Lowest energy at 5/2 flux quanta per cell in an oblique lattice with plane group p1

A spinless charge in the infinite plane has H = (−i∇ − A)² + V, with

V = −0.1 C₁ + 0.1 C₂ − 0.05 C₃
C₁ = sin x
C₂ = cos y
C₃ = cos(x − y)

The coordinates are the phases bᵢ·r of the cell's reciprocal basis, so ∇² = ∂x² + 0.5∂x∂y + 1.5∂y², with energies in units of ħ²b₁²/2m. Reciprocal vectors G = (h, j) have integer entries, and |G|² = h² + 0.5hj + 1.5j². Lengths are in units of 1/b₁. The field B = curl A is uniform, and B times the cell's area is 2π × 5/2. Bound the bottom E₀ of the spectrum.

Bounds are rounded outwards (lower ones down, upper ones up) unless marked ≈, and the factors exp(−X/2) and √(1 − exp(−X)) below are rounded up. Percentages come from the printed numbers.

The cell's area is 4π²/√1.4375, so B ≈ 0.47705018, and without V the Landau levels are (2n + 1)B. Term by term V ≥ −(0.1×1 + 0.1×1 + 0.05×1) = −0.25, and subdividing the cell proves V ≥ v = −0.221. Hence E₀ ≥ B + v ≥ 0.2560. By the diamagnetic inequality, E₀ is also at least its value with no field, which plane waves put above −0.0090. To mix the two, let K = (−i∇ − A)² ≥ B and write H = 0.9K + (0.1K + V). The bracket is at least the bottom of −0.1∇² + V, which plane waves put above −0.0735. So E₀ ≥ 0.9B − 0.0735 ≥ 0.3558, better than either.

Let P project on the lowest Landau level. It turns a wave exp(iG·r) into exp(−X/2) times a unitary, with X = |G|²/2B. These are the waves of V and V²:

wave | G² | sum of coefficients' sizes ≤ | X | exp(−X/2) ≤
C₁ | 1 | 1 | 1.048 | 0.593
C₂ | 1.5 | 1 | 1.572 | 0.456
C₃ | 2 | 1 | 2.096 | 0.351
C₄ = cos x | 1 | 1 | 1.048 | 0.593
C₅ = sin y | 1.5 | 1 | 1.572 | 0.456
C₆ = sin(x − y) | 2 | 1 | 2.096 | 0.351
C₇ = sin(x + y) | 3 | 1 | 3.144 | 0.208
C₈ = cos 2x | 4 | 1 | 4.192 | 0.123
C₉ = sin(2x − y) | 4.5 | 1 | 4.72 | 0.095
C₁₀ = cos(x − 2y) | 6 | 1 | 6.29 | 0.044
C₁₁ = cos 2y | 6 | 1 | 6.29 | 0.044
C₁₂ = cos(2x − 2y) | 8 | 1 | 8.38 | 0.016

So ‖PVP‖ ≤ 0.1×0.593 + 0.1×0.456 + 0.05×0.351 = 0.12245. Each wave leaks out of the level with amplitude √(1 − exp(−X)), so the squared coupling to higher levels is at most (0.1×0.806 + 0.1×0.891 + 0.05×0.937)² ≤ 0.0469. It's also at most ‖PV²P‖, and
V² = 0.01125 − 0.005 C₄ + 0.005 C₅ − 0.01 C₆ − 0.01 C₇ − 0.005 C₈ + 0.005 C₉ − 0.005 C₁₀ + 0.005 C₁₁ + 0.00125 C₁₂
makes that at most 0.01125 + 0.005×0.593 + 0.005×0.456 + 0.01×0.351 + 0.01×0.208 + 0.005×0.123 + 0.005×0.095 + 0.005×0.044 + 0.005×0.044 + 0.00125×0.016 ≤ 0.0237. The two blocks of H are at least B − 0.12245 ≥ 0.35460 and 3B + v ≥ 1.21015. The 2×2 matrix with that diagonal and squared coupling 0.0237 gives E₀ ≥ 0.3277, which is no improvement. From above, the level's Gaussian state damps each wave by exp(−X). Centred at (1/2, 5/6)π, where C₁ ≈ 1.000, C₂ ≈ −0.866 and C₃ ≈ 0.500, it gives E₀ ≤ 0.4210.

The unitaries for (1, 0) and (0, 1) commute up to exp(±2πi × 2/5), so they reduce to 5×5 clock and shift matrices, times phases exp(iθ₁) and exp(iθ₂). Now let P keep N levels. At each θ, Ritz's method gives an upper bound. Any E < (2N + 1)B + v is a lower one if no eigenvalue falls below it on subtracting [PV²P − (PVP)²]/[(2N + 1)B + v − E] (Schur). The best state's energy is stationary in θ, so a grid of half-spacing δ misses it by at most ½Σ|V(G)|(|h| + |j|)²δ² ≈ 0.200δ², an allowance that the lower bounds include.

N | (2N + 1)B + v | E₀ ≥ | E₀ ≤ | width/(B − E₀) | allowance for θ | time
1 | 1.21 | 0.3966 | 0.4063 | 13% | 0.00024 | 0.1 s
2 | 2.16 | 0.4007 | 0.4039 | 4.2% | 2.7×10⁻⁵ | 0.3 s
4 | 4.07 | 0.40141 | 0.40165 | 0.32% | 3.0×10⁻⁶ | 0.5 s
8 | 7.89 | 0.4014381 | 0.4014418 | 0.0049% | 3.0×10⁻⁶ | 0.99 s

So 0.4014381 ≤ E₀ ≤ 0.4014418, and the lattice lowers the energy by between 0.0756083 and 0.0756121. The lowest level's upper bound alone finds 94% of the proved 0.0756083. At other fields:

flux quanta | B | E₀ | B − E₀
0 | 0 | [−0.0090, −0.0089] | [0.0089, 0.0090]
2 | 0.38164 | [0.3128, 0.3131] | [0.0685, 0.0689]
5/2 | 0.47705018 | [0.4014381, 0.4014418] | [0.0756083, 0.0756121]
6 | 1.14492 | [1.0181, 1.0183] | [0.1266, 0.1269]